Weighted clusters for the spin-1/2 XXZ model on a 1/6-depleted simple cubic lattice, J = (0.6, 0.8, 1), Δ = −0.25

Spins 1/2 sit on an infinite simple cubic lattice with 1/6 of its sites removed. Its 3D cell has five sites (A1, A2, B1, B2, C), and B1(−1,0,0) is B1 shifted by (−1,0,0) cells. Each cell's twelve bonds form three symmetry classes:
class 1, J₁ = 0.6: A1–B1, A1–B1(−1,0,0), A1–B1(0,−1,0), A1–B1(−1,−1,0), A2–B2, A2–B2(1,0,0), A2–B2(0,1,0), A2–B2(1,1,0) (making sheets)
class 2, J₂ = 0.8: A1–B2, A2–B1 (making dimers)
class 3, J₃ = 1: A1–C(0,0,1), A2–C (making three-site paths)
H = Σ J (SˣᵢSˣⱼ + SʸᵢSʸⱼ + Δ SᶻᵢSᶻⱼ) counts each bond once, with Δ = −0.25 and ħ = 1. Bound the ground-state energy per site, e.

Bounds are rounded outwards (lower ones down, upper ones up). Gaps and percentages come from the printed numbers.

Let t₁, t₂, t₃ be the means of ⟨SˣSˣ + SʸSʸ⟩ over each class and z₁, z₂, z₃ those of ⟨SᶻSᶻ⟩ over each class. Then e = 0.96 t₁ + 0.32 t₂ + 0.4 t₃ − 0.24 z₁ − 0.08 z₂ − 0.1 z₃. One bond splits by its total Sᶻ, with levels −0.2625, 0.3375, −0.0375 in class 1; −0.35, 0.45, −0.05 in class 2; −0.4375, 0.5625, −0.0625 in class 3. Term by term, e ≥ −(8/5) × 0.2625 − (2/5) × 0.35 − (2/5) × 0.4375 = −0.7350.

Any state bounds e from above. These repeat a unit along the given cell vectors, perhaps with commuting or disjoint gates on top, so that interval arithmetic can evaluate them on the infinite lattice.
optimized unit | repeated by | e ≤
five unentangled spins | (1,0,0) (0,1,0) (0,0,1) | −0.42 + 10⁻⁶
five spins with 12 commuting gates exp(−iθSᶻSᶻ), one a bond, in local axes | (1,0,0) (0,1,0) (0,0,1) | −0.4361
one 15-site cluster | (2,−1,0) (1,1,0) (1,0,1) | −0.4314
one 15-site cluster joined by three 4-site gates | (2,−1,0) (1,1,0) (1,0,1) | −0.4346

For Anderson's cluster bound, spread one cell's total couplings, 4.8 for t₁, 1.6 for t₂, 2 for t₃, −1.2 for z₁, −0.4 for z₂ and −0.5 for z₃, over the matching terms in a cluster, to make an operator W. Averaged over its symmetry copies, ⟨W⟩ = 5e in the ground state, so e ≥ λ/5 for its lowest eigenvalue λ. The weights can be tuned, and other terms added with weights that cancel over equivalent places, since neither changes that average. These are six of 48 clusters tried with tuned weights, each the best trade-off of bound and simplicity in its size range, except V, picked as a weaker contrast:
I, a class-1 bond with four of its nine neighbours: A1, B1, B2, C(0,0,1), B1(−1,0,0), B1(0,−1,0)
II, A1 with its six neighbours and one further site: A1, B2, C(0,0,1), A2(0,0,1), B1, B1(−1,0,0), B1(0,−1,0), B1(−1,−1,0)
III, a class-3 bond with its six neighbours and one further site: A1, C(0,0,1), B1(−1,−1,0), B1, B1(−1,0,0), B1(0,−1,0), A2(0,0,1), B2, A2(−1,−1,0)
IV, A1 with its six neighbours and five further sites: A1, B2, C(0,0,1), A2(0,0,1), B1, B1(−1,0,0), B1(0,−1,0), B1(−1,−1,0), A2, A2(−1,0,0), A2(0,−1,0), A2(−1,−1,0)
V, B1 with its five neighbours and six further sites: B1, A2, C, A1(0,0,−1), A1, A1(1,0,0), A1(0,1,0), A1(1,1,0), C(0,0,1), C(1,0,1), C(0,1,1), C(1,1,1)
VI, A1 with its six neighbours and six further sites: A1, B2, C(0,0,1), A2(0,0,1), B1(0,0,1), B1, B1(−1,0,0), B1(0,−1,0), B1(−1,−1,0), A2, A2(−1,0,0), A2(0,−1,0), A2(−1,−1,0)

The table has certified lower bounds on e, with the number of free weights in brackets. The gap is from a row's best bound to the best trial state's energy, relative to that energy's magnitude, 0.4361.
cluster | sites | bonds by class | equal weights | tuned weights | added pair terms | added four-site terms | gap | seconds
I | 6 | 3+1+1 | −0.4833 | −0.4833 (2) | −0.4833 (6) | −0.4833 (25) | 11% | 0.4
II | 8 | 4+1+2 | −0.4806 | −0.4686 (2) | none free | none free | 7.5% | 0.7
III | 9 | 5+2+2 | −0.4806 | −0.4633 (10) | −0.4628 (26) | not run | 6.1% | 0.8
IV | 12 | 8+5+2 | −0.4745 | −0.4585 (6) | none free | not run | 5.1% | 1
V | 12 | 4+1+6 | −0.4702 | −0.4664 (4) | −0.4662 (6) | not run | 6.9% | 0.8
VI | 13 | 8+6+2 | −0.4690 | −0.4569 (8) | −0.4562 (12) | not run | 4.6% | 1
On VI, tuned weights close 37% of the gap from −0.4690 and added pair terms 2.1%. The 9 sites of III beat the 12 of V by 0.0034.

Number the sites of IV from 1 to 12. Each row's terms share its weight evenly.
for | terms | equal weight | mean in a ground state of that W | tuned weight
t₁ | 1–5, 1–6, 1–7, 1–8 | 2.4 | −0.280 | 4.4
t₁ | 2–9, 2–10, 2–11, 2–12 | 2.4 | −0.290 | 0.4
t₂ | 1–2 | 0.32 | −0.237 | 1.6
t₂ | 5–9, 6–10, 7–11, 8–12 | 1.28 | −0.313 | 0
t₃ | 1–3 | 1 | −0.244 | 1
t₃ | 3–4 | 1 | −0.410 | 1
z₁ | 1–5, 1–6, 1–7, 1–8 | −0.6 | −0.040 | −1.9
z₁ | 2–9, 2–10, 2–11, 2–12 | −0.6 | −0.049 | 0.7
z₂ | 1–2 | −0.08 | −0.012 | −0.8
z₂ | 5–9, 6–10, 7–11, 8–12 | −0.32 | −0.070 | 0.4
z₃ | 1–3 | −0.25 | −0.036 | 0.3
z₃ | 3–4 | −0.25 | −0.161 | −0.8
Equal weights let t₃ be −0.410 on 3–4 but −0.244 on the equivalent 1–3. Tuning gives these two terms the weights 1.0 and 1.0, and both means become −0.298 in a mixture of the tuned W's lowest states. For total Sᶻ = 0, 1, 2, 3, 4, W's lowest levels are −2.2924, −2.2894, −2.2546, −2.1279, −1.8697, and no other sector goes below the least of them. With these rounded weights, interval Cholesky factorization proves W ≥ −2.2925, so e ≥ −0.4585.

The best lower bound is the table's entry for VI with added pair terms, whose certificate isn't printed. So −0.4562 ≤ e ≤ −0.4361, which is 0.0161 to 0.0362 below the unentangled state's −0.42. Quantum Monte Carlo on 1280 sites at temperature 1/40 gives an uncertified −0.4390 ± 0.0002, 86% of the way from the lower bound to the upper.
uncertified mean | optimum of cluster VI | best trial state | difference × coefficient in e
t₁ | −0.2765 | −0.2577 | 0.0180
t₂ | −0.2722 | −0.2668 | 0.0017
t₃ | −0.2975 | −0.2848 | 0.0051
z₁ | −0.0310 | −0.0177 | −0.0032
z₂ | −0.0325 | −0.0254 | −0.0006
z₃ | −0.0531 | −0.0425 | −0.0011
The last column adds up to 0.0199, which differs from cluster VI's gap of 0.0201 owing to rounding.

Retuning cluster IV, without added terms, at other values of Δ gives these bounds, beside some of its uncertified means:
Δ | e ≥ | z₁ | z₂ | z₃
−0.85 | −0.4262 | −0.03 | −0.02 | −0.03
−0.65 | −0.4358 | −0.03 | −0.03 | −0.04
−0.45 | −0.4465 | −0.03 | −0.03 | −0.04
−0.05 | −0.4715 | −0.03 | −0.04 | −0.06
0.15 | −0.4856 | −0.03 | −0.04 | −0.07
0.55 | −0.5171 | −0.04 | −0.05 | −0.08
Used as a trial state at another Δ, the original ground state has energy e + (0.96 z₁ + 0.32 z₂ + 0.4 z₃)(Δ + 0.25), which can't be below that row's bound. Since e ≤ −0.4361, Δ = 0.55 gives 0.96 z₁ + 0.32 z₂ + 0.4 z₃ ≥ (−0.5171 + 0.4361)/0.8 ≥ −0.102 and Δ = −0.85 gives 0.96 z₁ + 0.32 z₂ + 0.4 z₃ ≤ (−0.4262 + 0.4361)/(−0.6) ≤ −0.016.